22 free fermions in a polyomino of 13 squares

· · A B · ·
· · C D E F
· · G H I ·
J K L M · ·

A to M are unit squares. Spinless fermions fill the lowest 22 levels λₙ of the continuum −∇² in their union, which has hard walls. Bound each level and the total energy. Which particle numbers close a shell?

Bounds, including those on the gaps between levels, are rounded outwards (lower ones down, upper ones up). Gaps and percentages come from the printed bounds.

With area 13, the Li–Yau bound on the sum is 2π×22²/13 ≥ 233.9. Cutting the region into rectangles, and freeing each side that isn't entirely wall, lowers every level. A rectangle's levels are π² times the sum of (half-waves/length)² along x and y:

piece | size | hard on | levels/π²
ABCDGH | 2×3 | left, top | (1/4)² + (1/6)² = 13/144; (1/4)² + (1/2)² = 5/16; (3/4)² + (1/6)² = 85/144; (1/4)² + (5/6)² = 109/144; (3/4)² + (1/2)² = 13/16; (3/4)² + (5/6)² = 181/144; (1/4)² + (7/6)² = 205/144; (5/4)² + (1/6)² = 229/144; (5/4)² + (1/2)² = 29/16; (3/4)² + (7/6)² = 277/144; (5/4)² + (5/6)² = 325/144; (1/4)² + (3/2)² = 37/16; too high: (3/4)² + (3/2)² = 45/16
EF | 2×1 | right, top | (1/4)² + (1/2)² = 5/16; (3/4)² + (1/2)² = 13/16; (5/4)² + (1/2)² = 29/16; (1/4)² + (3/2)² = 37/16; too high: (3/4)² + (3/2)² = 45/16
I | 1×1 | right, bottom | (1/2)² + (1/2)² = 1/2; too high: (1/2)² + (3/2)² = 5/2
JK | 2×1 | left, bottom, top | (1/4)² + 1 = 17/16; (3/4)² + 1 = 25/16; too high: (5/4)² + 1 = 41/16
LM | 2×1 | right, bottom | (1/4)² + (1/2)² = 5/16; (3/4)² + (1/2)² = 13/16; (5/4)² + (1/2)² = 29/16; (1/4)² + (3/2)² = 37/16; too high: (3/4)² + (3/2)² = 45/16

Hard partitions raise every level:

piece | size | levels/π²
ABCDGHLM | 2×4 | (1/2)² + (1/4)² = 5/16; (1/2)² + (1/2)² = 1/2; (1/2)² + (3/4)² = 13/16; 1 + (1/4)² = 17/16; (1/2)² + 1 = 5/4; 1 + (1/2)² = 5/4; 1 + (3/4)² = 25/16; (1/2)² + (5/4)² = 29/16; 1 + 1 = 2; (3/2)² + (1/4)² = 37/16; (1/2)² + (3/2)² = 5/2; (3/2)² + (1/2)² = 5/2; 1 + (5/4)² = 41/16; (3/2)² + (3/4)² = 45/16; 1 + (3/2)² = 13/4; (3/2)² + 1 = 13/4; too high: (1/2)² + (7/4)² = 53/16
EI | 1×2 | 1 + (1/2)² = 5/4; 1 + 1 = 2; 1 + (3/2)² = 13/4; too high: 2² + (1/2)² = 17/4
F | 1×1 | 1 + 1 = 2; too high: 1 + 2² = 5
JK | 2×1 | (1/2)² + 1 = 5/4; 1 + 1 = 2; (3/2)² + 1 = 13/4; too high: (1/2)² + 2² = 17/4

Crouzeix–Raviart levels μₙ on triangles of diameter at most h give 1/λₙ ≤ 1/μₙ + (0.1893h)² (Liu). This proves λ₂₄ ≥ 30.8, which lets the Lehmann–Goerisch method turn 23 piecewise polynomial Ritz functions into lower bounds. Level by level, there are four lower bounds and two upper ones:

n | ≥ cut | ≥ enclosing 6×4 box | ≥ Liu | ≥ Lehmann | ≤ Ritz | ≤ partitioned
1 | 0.89 | 0.89 | 2.24 | 2.25718 | 2.25720 | 3.09
2 | 3.08 | 1.71 | 4.57 | 4.59155 | 4.59157 | 4.94
3 | 3.08 | 2.74 | 5.44 | 5.47529 | 5.47531 | 8.02
4 | 3.08 | 3.08 | 7.82 | 7.86392 | 7.86394 | 10.49
5 | 4.93 | 3.56 | 9.33 | 9.41133 | 9.41136 | 12.34
6 | 5.82 | 4.93 | 10.29 | 10.36979 | 10.36982 | 12.34
7 | 7.47 | 5.00 | 11.10 | 11.17762 | 11.17765 | 12.34
8 | 8.01 | 5.82 | 12.23 | 12.30196 | 12.30198 | 12.34
9 | 8.01 | 6.64 | 12.67 | 12.75164 | 12.75166 | 15.43
10 | 8.01 | 6.85 | 14.52 | 14.61245 | 14.61247 | 17.89
11 | 10.48 | 7.47 | 15.05 | 15.15113 | 15.15115 | 19.74
12 | 12.40 | 8.01 | 17.05 | 17.16218 | 17.16220 | 19.74
13 | 14.05 | 9.32 | 17.47 | 17.62878 | 17.62882 | 19.74
14 | 15.42 | 9.93 | 19.03 | 19.22401 | 19.22406 | 19.74
15 | 15.69 | 10.14 | 19.60 | 19.73920 | 19.73921 | 22.83
16 | 17.88 | 10.48 | 21.80 | 22.02631 | 22.02642 | 24.68
17 | 17.88 | 10.96 | 22.82 | 23.08284 | 23.08301 | 24.68
18 | 17.88 | 12.33 | 24.16 | 24.43716 | 24.43730 | 25.30
19 | 18.98 | 12.33 | 24.39 | 24.64187 | 24.64216 | 27.76
20 | 22.27 | 12.40 | 25.37 | 25.65400 | 25.65436 | 32.08
21 | 22.82 | 14.05 | 27.22 | 27.58178 | 27.58256 | 32.08
22 | 22.82 | 14.25 | 28.65 | 28.97298 | 28.97497 | 32.08

Below, bracketing sums the cut and partitioned columns, and the finer Liu row and the last row sum theirs. The other rows are separate runs. Rows with a polynomial degree use Lehmann–Goerisch and Ritz, on meshes that are plain or graded towards the re-entrant corners. Liu's totals are compared with the last upper bound.

method | size | total ≥ | total ≤ | gap/upper | time
bracketing | 5 and 4 pieces | 260 | 410 | 37% | –
Liu, h = 0.35 | 584 edges | 314.2 | – | 12% | 0.1 s
Liu, h = 0.088 | 9824 edges | 352.8 | – | 0.93% | 2.5 s
degree 2 | 169 functions | no bound, as Ritz value 23 is 31.69 | 371.5 | – | 20 ms
degree 3 | 409 functions | 349.6 | 357.1 | 2.1% | 60 ms
degree 3, graded | 817 functions | 352.7 | 356.6 | 1.1% | 0.1 s
degree 5, graded | 3521 functions | 356.1149 | 356.1192 | 0.0012% | 0.5 s

With λ₂₃ ≥ 29.63166, the lower bounds' mean spacing is 1.24. The widest proved gaps follow three particles (at least 2.38, or 1.9 spacings), one particle (at least 2.33, or 1.9 spacings) and 15 particles (at least 2.28, or 1.8 spacings). Even the narrowest, after 18 particles, is at least 0.20, so all 22 levels are simple.